Can H₄³⁺ as a trigonal pyramid hold together at any size?

Nuclei 1–3 (charge 1) are at height z = 0, 0.6a from the z axis, at azimuths 0°, 120° and 240°; nucleus 4 (charge 1) is at (0,0,0.6a). They are held fixed. An electron in ℝ³, at distances r₁, …, r₄ from them, has H = −½Δ − 1/r₁ − 1/r₂ − 1/r₃ − 1/r₄ in atomic units. Does its ground energy E(a), plus the nuclear repulsion, ever fall below hydrogen's −0.5? If the charges are multiplied by t, below which t* does some size fall under the scaled atom's −0.5t²?

Bounds are rounded outwards (lower ones down, upper ones up), with coefficients of −1/a² rounded up and sizes after "up to" rounded down. The gap comes from the printed bounds.

The point group C₃v makes the sites within {1–3} equivalent. The repulsion is u/a with u = 3/0.849 + 3/1.04, which with exact distances is between 6.42 and 6.43. So H₄³⁺ can be bound only where B = a(−0.5 − E) exceeds u.

Large a. For any vector field F, ‖∇ψ + Fψ‖² ≥ 0 shows that E is above the least value of W = potential + ½div F − ½F². Take F radial, of size Z(1 − r²/(0.42a)²), within 0.42a of each nucleus Z, and zero elsewhere. There the other charges Z′, at distances xa, attract by at most Φ/a + Gr/a², with Φ = Σ Z′/x and G = Σ Z′/(x(x − 0.42)). So W ≥ −Z²/2 − Φ/a − Gr/a² + (Z²r²/2 − 2Zr)/(0.42a)². Minimizing over r leaves −Z²/2 − Φ/a − (2 + 0.1764G/Z)²/(0.3528a²). Outside, W is harmonic, and it jumps up on leaving a sphere, so it is no lower. With exact distances and Φ and G rounded up, E is above the least of these:
site 1: Φ = 1/0.849 + 2/1.04 ≈ 3.11 and G = 1/(0.849×0.429) + 2/(1.04×0.619) ≈ 5.86, giving −0.5 − 3.11/a − 26.1/a²;
site 4: Φ = 3/0.849 ≈ 3.54 and G = 3/(0.849×0.429) ≈ 8.26, giving −0.5 − 3.54/a − 33.9/a².

Small a. E rises with a (Lieb–Simon) from the united atom's −8, so B ≤ u up to a = 6.42/7.5 ≥ 0.85. Birman–Schwinger floors carry that on. They keep 6 shells of Sturmians a site, and overstate the attraction by giving all later shells the next one's strength, 1/7:
E(0.85) ≥ −4.17 covers a ≤ 6.42/3.67, so up to 1.7.
E(1.7) ≥ −2.75 covers a ≤ 6.42/2.25, so up to 2.8.
E(2.8) ≥ −1.95 covers a ≤ 6.42/1.45, so up to 4.4.
E(4.4) ≥ −1.41 covers a ≤ 6.42/0.91, so up to 7.
E(7) ≥ −1.1 covers a ≤ 6.42/0.6, so up to 10.
E(10) ≥ −1.03 covers a ≤ 6.42/0.53, so up to 12.
From 12 on, the large-a formula gives B ≤ 6.37 ≤ 6.42. So no size of this H₄³⁺ is bound. With 1, 2, 3 and 4 shells the steps only get to 2.3, 4.1, 6.1 and 8.1. It takes 6 steps with 6 shells (0.1 s) and 6 steps with 8 shells (0.4 s).

Charges times t, at size a/t, have t² times the energy and t³ times the repulsion, so t* = sup B/u. (Below it the cluster beats one atom and bare nuclei, though it may still break up in other ways.) The floors below use 15 shells, or where starred Neumann bracketing with a sphere around each nucleus. Between rows E rises, and a²E lies above its chord, being a minimum of functions linear in a. That gives a ceiling on B throughout the stretch from the row before. The last column, from Gaussians, is uncertified.
a | E ≥ | B ≤ | B ≤, throughout | B ≈
0.6 | −4.944 | 2.67 | 2.97 | 2.67
1.2 | −3.424 | 3.51 | 3.51 | 3.51
1.8 | −2.640 | 3.86 | 3.86 | 3.85
2.4 | −2.162 | 3.99 | 3.99 | 3.99
3 | −1.840 | 4.02 | 4.03 | 4.02
3.6 | −1.610 | 4.00 | 4.03 | 3.99
4.8 | −1.307 | 3.88 | 4.00 | 3.86
6 | −1.124 | 3.75 | 3.88 | 3.72
7.2 | −1.010 | 3.68 | 3.75 | 3.63
9.6 | −0.8822 | 3.67 | 3.76 | 3.56
12 | −0.8137 | 3.77 | 3.80 | 3.55
14.4 | −0.7719 | 3.92 | 3.93 | 3.54
18 | −0.7358 | 4.25 | 4.26 | 3.54
24 | −0.7023* | 4.86 | 4.89 | 3.54
30 | −0.6537* | 4.62 | 4.92 | 3.54
Beyond 30, the large-a formula gives B ≤ 4.67. At a = 3 a Sturmian trial function has E ≤ −1.837, so B reaches 4.01. The ceiling 4.92 comes from 24 ≤ a ≤ 30, where B is really about 3.54, so most of the slack there is in the floors. So 4.01/6.43 ≤ t* ≤ 4.92/6.42, or t* is in [0.623, 0.767], a gap of 23% of the lower end.